Casimir bounds for Cu₁₅ as a triangle between two hexagons

All 15 sites are Cu²⁺ (s = 1/2). H = Σ J Sᵢ·Sⱼ over 24 bonds (model values, cm⁻¹):
J = 100 on 1–2, 1–3, 1–5, 3–4, 3–5, 5–6, 7–8, 7–9, 7–11, 9–10, 9–11, 11–12
J = 40 on 2–13, 4–14, 6–15, 8–13, 10–14, 12–15
J = 10 on 1–6, 2–3, 4–5, 7–12, 8–9, 10–11
Bound E₀, the lowest of its 32,768 energies, by splitting H into solvable pieces.

Bounds are rounded outwards (lower ones down, upper ones up). Gaps, the slack and its shares come from the printed numbers.

If H is a sum of pieces, E₀ is at least the sum of their lowest eigenvalues. S(A) sums the spins on the sites A, so S(A)² = Σ s(s+1) + 2Σ Sᵢ·Sⱼ. Two such spins of sizes a and b, coupled to c (written a ⊗ b → c), have S(A)·S(B) = [c(c+1) − a(a+1) − b(b+1)]/2. Images are under the 6 symmetries generated by (1 3 5)(2 4 6)(7 9 11)(8 10 12)(13 14 15) and (1 7)(2 8)(3 9)(4 10)(5 11)(6 12).

Minimizing each bond, E₀ ≥ −12×100×(1/2)×(1/2 + 1) − 6×10×(1/2)×(1/2 + 1) − 6×40×(1/2)×(1/2 + 1) = −1125. That would need S₁·S(2,3,5,6) = −4×0.75 = −3, below its minimum −1.5.

A star is a site with some of its neighbours. A linear program shares the couplings among stars:
  50 S₁·S(2,3,5) ≥ −50×(1/2)×(3/2 + 1) = −62.5 [6 images]
  10 S₁·S(2,6) ≥ −10×(1/2)×(1 + 1) = −10; likewise S₃·S(2,4), S₅·S(4,6), S₇·S(8,12), S₉·S(8,10) and S₁₁·S(10,12)
  40 S₂·S(1,13) ≥ −40×(1/2)×(1 + 1) = −40; likewise S₄·S(3,14), S₆·S(5,15), S₈·S(7,13), S₁₀·S(9,14) and S₁₂·S(11,15)
Pairs in several pieces get their full J: 50 + 40 + 10 = 100 on 1–2; 2×50 = 100 on 1–3 (and pairs equivalent by symmetry). So E₀ ≥ −6×62.5 − 6×10 − 6×40 = −675. No weights do better: ⟨Sᵢ·Sⱼ⟩ = −0.75 on 1–2, 3–4, 5–6, 7–8, 9–10, 11–12; −0.25 on 1–3, 1–5, 1–6, 2–3, 2–13, 3–5, 4–5, 4–14, 6–15, 7–9, 7–11, 7–12, 8–9, 8–13, 9–11, 10–11, 10–14, 12–15 obeys all such inequalities at this energy. But it makes S(1,2,3)² = 2.25 + 2×(−0.75 − 2×0.25) = −0.25, below its minimum 0.75.

Adding triangles:
  40 S₁·S(2,3,5) ≥ −40×(1/2)×(3/2 + 1) = −50 [6 images]
  10 S₁·S(2,3) ≥ −10×(1/2)×(1 + 1) = −10; likewise S₃·S(4,5), S₅·S(1,6), S₇·S(8,9), S₉·S(10,11) and S₁₁·S(7,12)
  5 S(1,2,3)² ≥ 5×(1/2)×(3/2) = 3.75; likewise S(1,5,6)², S(3,4,5)², S(7,8,9)², S(7,11,12)² and S(9,10,11)²
  40 S₂·S(1,13) ≥ −40×(1/2)×(1 + 1) = −40; likewise S₄·S(3,14), S₆·S(5,15), S₈·S(7,13), S₁₀·S(9,14) and S₁₂·S(11,15)
Pairs in several pieces get their full J: 2×40 + 2×10 = 100 on 1–2, 1–3 (and pairs equivalent by symmetry). Subtract the squares' s(s+1) terms, 90×0.75 = 67.5. So E₀ ≥ −6×50 − 6×10 + 6×3.75 − 6×40 − 67.5 = −645. Bicliques such as S(1,3)·S(2,5) gain nothing.

S(A)², S(B)² and S(A)·S(B) commute, so mixed pieces are solvable too, bonded or not:
  36 S₁·S(2,3,5) + 6 S(2,3,5)² is least at 1/2 ⊗ 3/2 → 1: 36×(−1.25) + 6×3.75 = −22.5 [6 images]
  5 S(1,2,3)² ≥ 5×(1/2)×(3/2) = 3.75; likewise S(1,5,6)², S(3,4,5)², S(7,8,9)², S(7,11,12)² and S(9,10,11)²
  20 S(1,2,13)² ≥ 20×(1/2)×(3/2) = 15; likewise S(3,4,14)², S(5,6,15)², S(7,8,13)², S(9,10,14)² and S(11,12,15)²
  −12 S₂·S(3,5) + 3 S(3,5)² is least at 1/2 ⊗ 1 → 3/2: −12×0.5 + 3×2 = 0 [6 images]
  14 S₁·S₂ ≥ −14×(1/2)×(1/2 + 1) = −10.5; likewise S₃·S₄, S₅·S₆, S₇·S₈, S₉·S₁₀ and S₁₁·S₁₂
  −40 S₁·S₁₃ ≥ −40×(1/2)×(1/2) = −10; likewise S₃·S₁₄, S₅·S₁₅, S₇·S₁₃, S₉·S₁₄ and S₁₁·S₁₅
Pairs in several pieces get their full J: 40 + 36 + 14 + 10 = 100 on 1–2; 2×36 + 12 + 10 + 6 = 100 on 1–3; 12 − 12 = 0 on 1–4; 12 + 10 − 12 = 10 on 1–6; 40 − 40 = 0 on 1–13 (and pairs equivalent by symmetry). Subtract the squares' s(s+1) terms, 594×0.75 = 445.5. So E₀ ≥ −6×22.5 + 6×3.75 + 6×15 − 6×10.5 − 6×10 − 445.5 = −591.

Any state's mean energy bounds E₀ from above. A collinear state with 2, 3, 6, 8, 9, 12, 14 down frustrates 1–5, 2–3, 4–5, 7–11, 8–9, 10–11 and gives −10×25 − 6×10 − 2×2.5 + 4×2.5 + 2×25 = −255. In a coupled state Sᵢ acts as gᵢS(A) (projection theorem), with g = 1 at first. Joining A to B adds the energy K times the product S(A)·S(B), where K = Σ J gᵢgⱼ over the bonds between them:
  Align S(5,15) to 1: g = 1/2.
  Align S(9,14) to 1: g = 1/2.
  S(5,15) with S₆, 1 ⊗ 1/2 → 1/2: product (0.75 − 2 − 0.75)/2 = −1, K = 100×(1/2) + 40×(1/2) = 70, energy −70; g scales by (2 − 1)/0.75 = 4/3 and −1/3.
  S(9,14) with S₁₀, 1 ⊗ 1/2 → 1/2: product (0.75 − 2 − 0.75)/2 = −1, K = 100×(1/2) + 40×(1/2) = 70, energy −70; g scales by (2 − 1)/0.75 = 4/3 and −1/3.
  S₈ with S(9,10,14), 1/2 ⊗ 1/2 → 1: product (2 − 0.75 − 0.75)/2 = 0.25, K = 10×(2/3) = 20/3, energy 5/3; g scales by 1/2 and 1/2.
  S₁₁ with S₁₂, 1/2 ⊗ 1/2 → 0: product (0 − 0.75 − 0.75)/2 = −0.75, K = 100, energy −75.
  S₂ with S(5,6,15), 1/2 ⊗ 1/2 → 1: product (2 − 0.75 − 0.75)/2 = 0.25, K = 0, energy 0; g scales by 1/2 and 1/2.
  S₁ with S(2,5,6,15), 1/2 ⊗ 1 → 1/2: product (0.75 − 0.75 − 2)/2 = −1, K = 100×(1/2) + 100×(1/3) + 10×(−1/6) = 245/3, energy −245/3; g scales by (0.75 − 1)/0.75 = −1/3 and 4/3.
  S₃ with S₄, 1/2 ⊗ 1/2 → 0: product (0 − 0.75 − 0.75)/2 = −0.75, K = 100, energy −75.
  S₇ with S(8,9,10,14), 1/2 ⊗ 1 → 1/2: product (0.75 − 0.75 − 2)/2 = −1, K = 100×(1/2) + 100×(1/3) = 250/3, energy −250/3; g scales by (0.75 − 1)/0.75 = −1/3 and 4/3.
  S(1,2,5,6,15) with S(7,8,9,10,14), 1/2 ⊗ 1/2 → 1: product (2 − 0.75 − 0.75)/2 = 0.25, K = 0, energy 0; g scales by 1/2 and 1/2.
  S(1,2,5…10,14,15) with S₁₃, 1 ⊗ 1/2 → 1/2: product (0.75 − 2 − 0.75)/2 = −1, K = 2×40×(1/3) = 80/3, energy −80/3.
So E₀ ≤ −2×70 + 5/3 − 2×75 − 245/3 − 250/3 − 80/3 = −480, with S = 1/2 carried by S(1,2,5…10,13,14,15).

method | certified E₀ | relative gap to −525.76
24 bonds | ≥ −1125.00 | 114%
+ 93 stars | ≥ −675.00 | 28%
+ 8 triangles | ≥ −645.00 | 23%
+ 6 bicliques | ≥ −645.00 | 23%
36 pieces as above | ≥ −591.00 | 12%
SDP, ⟨O†O⟩ ≥ 0 for O linear in the spins (19 moments, <0.1 s) | ≥ −834.28 | 59%
SDP, O quadratic (712 moments, 2 s) | ≥ −532.95 | 1.4%
collinear | ≤ −255.00 | 51%
coupled | ≤ −480.00 | 8.7%
matrix-product state (70 multiplets kept, S = 1/2, 1 s) | ≤ −525.76 | 0

Uncertified ⟨Sᵢ·Sⱼ⟩, averaged over images, in the matrix-product state (coupled state in brackets): −0.614 (−0.583) on 1–2, −0.165 (−0.111) on 1–3, 0.100 (0.056) on 1–6, −0.268 (−0.278) on 2–13. The last split's slack, −525.76 + 591 = 65.24, divides among its pieces by how far their means in that state (from unrounded correlations) exceed their minima:
piece | mean | minimum | share with images
−40 S₁·S₁₃ | −6.57 | −10 | 32%
36 S₁·S(2,3,5) + 6 S(2,3,5)² | −19.9 | −22.5 | 24%
14 S₁·S₂ | −8.6 | −10.5 | 17%
20 S(1,2,13)² | 16.3 | 15 | 12%
−12 S₂·S(3,5) + 3 S(3,5)² | 0.97 | 0 | 9%
5 S(1,2,3)² | 4.46 | 3.75 | 7%
Rounding makes the shares total 101%.